The ground-state spin of Mn₁₆ as a ring of 16 with third-neighbour bonds

All 16 sites are Mn³⁺ (s = 2). H = Σ J Sᵢ·Sⱼ over 32 bonds (model values, cm⁻¹):
J = 12 on 1–2, 1–16, 2–3, 3–4, 4–5, 5–6, 6–7, 7–8, 8–9, 9–10, 10–11, 11–12, 12–13, 13–14, 14–15, 15–16
J = −4 on 1–4, 1–14, 2–5, 2–15, 3–6, 3–16, 4–7, 5–8, 6–9, 7–10, 8–11, 9–12, 10–13, 11–14, 12–15, 13–16
Without diagonalizing, which total spin from 0 to 32 has the least energy E(S)? M is the total Sᶻ.

Bounds are rounded outwards (lower ones down, upper ones up). Differences and the percentage come from the printed bounds.

Lieb–Mattis fails on the loop 1–2–3–4–1, with its 3 antiferromagnetic bonds. A best collinear state turns 2, 4, 6, 9, 12, 15 down and frustrates 1–4, 1–16, 2–5, 3–6, 4–7, 7–8, 10–11, 13–14, for an energy −1024 + 2×256 = −512 and |M| = 8. Others tie with it at |M| = 0 and 4. A matrix-product state certifies E(0) ≤ −844.89. Any sector with a lower bound above that is out.

Split H − 48M into solvable pieces and their symmetry images, whose minima add up to a lower bound. S(A) sums the spins on the sites A, and a ⊗ b → c gives the sizes of two spins and of their sum. M′ is a piece's own M:
  12 S₁·S₂ − 24M′ is least at 2 ⊗ 2 → 1: 12×(−5) − 24×1 = −84 [16 images]
  −4 S₁·S₄ is least at 2 ⊗ 2 → 4: 4×(−4) = −16 [16 images]
The pieces' fields total 2×24 = 48 on every site. The sum is −16×84 − 16×16 = −1600, so at M = S, E(S) ≥ −1600 + 48S. That reaches −844.89 at S ≈ 15.73, and excludes S ≥ 16.

A moment bound minimizes ⟨H⟩ requiring only ⟨O†O⟩ ≥ 0 for spin polynomials O of a given degree (at degree 3, scalars and vectors on connected sites), and that S² acts as S(S+1) in the moments used. Optimality adds two facts about a sector's lowest state: ⟨[H, Sᵢ·Sⱼ×Sₖ]⟩ = 0, and ⟨[O, [H, O]]⟩ ≥ 0 for O = Σ c Sᵢ·Sⱼ. Certified bounds on E(S) (costs are for S = 0), with a dash where one wasn't run:
S | multiplets | degree 1 (8 moments, <0.1 s) ≥ | degree 2 (284, 0.3 s) ≥ | + optimality (284, 0.5 s) ≥ | + degree 3 (2144, 14 s) ≥ | trial ≤
0 | 1.6×10⁸ | −1086.12 | −867.93 | −862.55 | −849.59 | −844.89
1 | 4.6×10⁸ | −1083.71 | −865.69 | −860.37 | −847.25 | −841.14
2 | 7.3×10⁸ | −1078.88 | −860.94 | −855.69 | −842.11 | –
3 | 9.3×10⁸ | −1071.64 | −853.61 | −848.43 | −834.15 | –
4 | 1.1×10⁹ | −1061.98 | −843.68 | – | – | –
5 | 1.1×10⁹ | −1049.91 | −831.13 | – | – | –
6 | 1.1×10⁹ | −1035.42 | −815.95 | – | – | –
7 | 1.0×10⁹ | −1018.52 | −798.10 | – | – | –
8 | 9.3×10⁸ | −999.21 | −777.58 | – | – | –
9 | 7.9×10⁸ | −977.48 | −754.36 | – | – | –
10 | 6.5×10⁸ | −953.34 | −728.43 | – | – | –
11 | 5.1×10⁸ | −926.78 | −699.77 | – | – | –
12 | 3.8×10⁸ | −897.81 | −668.39 | – | – | –
13 | 2.7×10⁸ | −866.43 | −634.29 | – | – | –
14 | 1.9×10⁸ | −832.63 | – | – | – | –
15 | 1.2×10⁸ | −796.42 | – | – | – | –
The spins not listed are already excluded.

Degree 1 removes S = 14 and 15; degree 2 removes S = 4 to 13; optimality removes none; degree 3 removes S = 2 and 3. E(0) is enclosed to 4.7 cm⁻¹ (0.56% of 844.89). The bounds don't decide between S = 0 and 1. The trial energy for S = 1 is 3.75 cm⁻¹ above that for 0, and E(1) is enclosed to 6.11.

Uncertified, symmetrized ⟨Sᵢ·Sⱼ⟩ at S = 0 in the last relaxation (trial state in brackets), for one bond of each symmetry class: −3.71 (−3.67) on 1–2, 2.15 (2.19) on 1–4.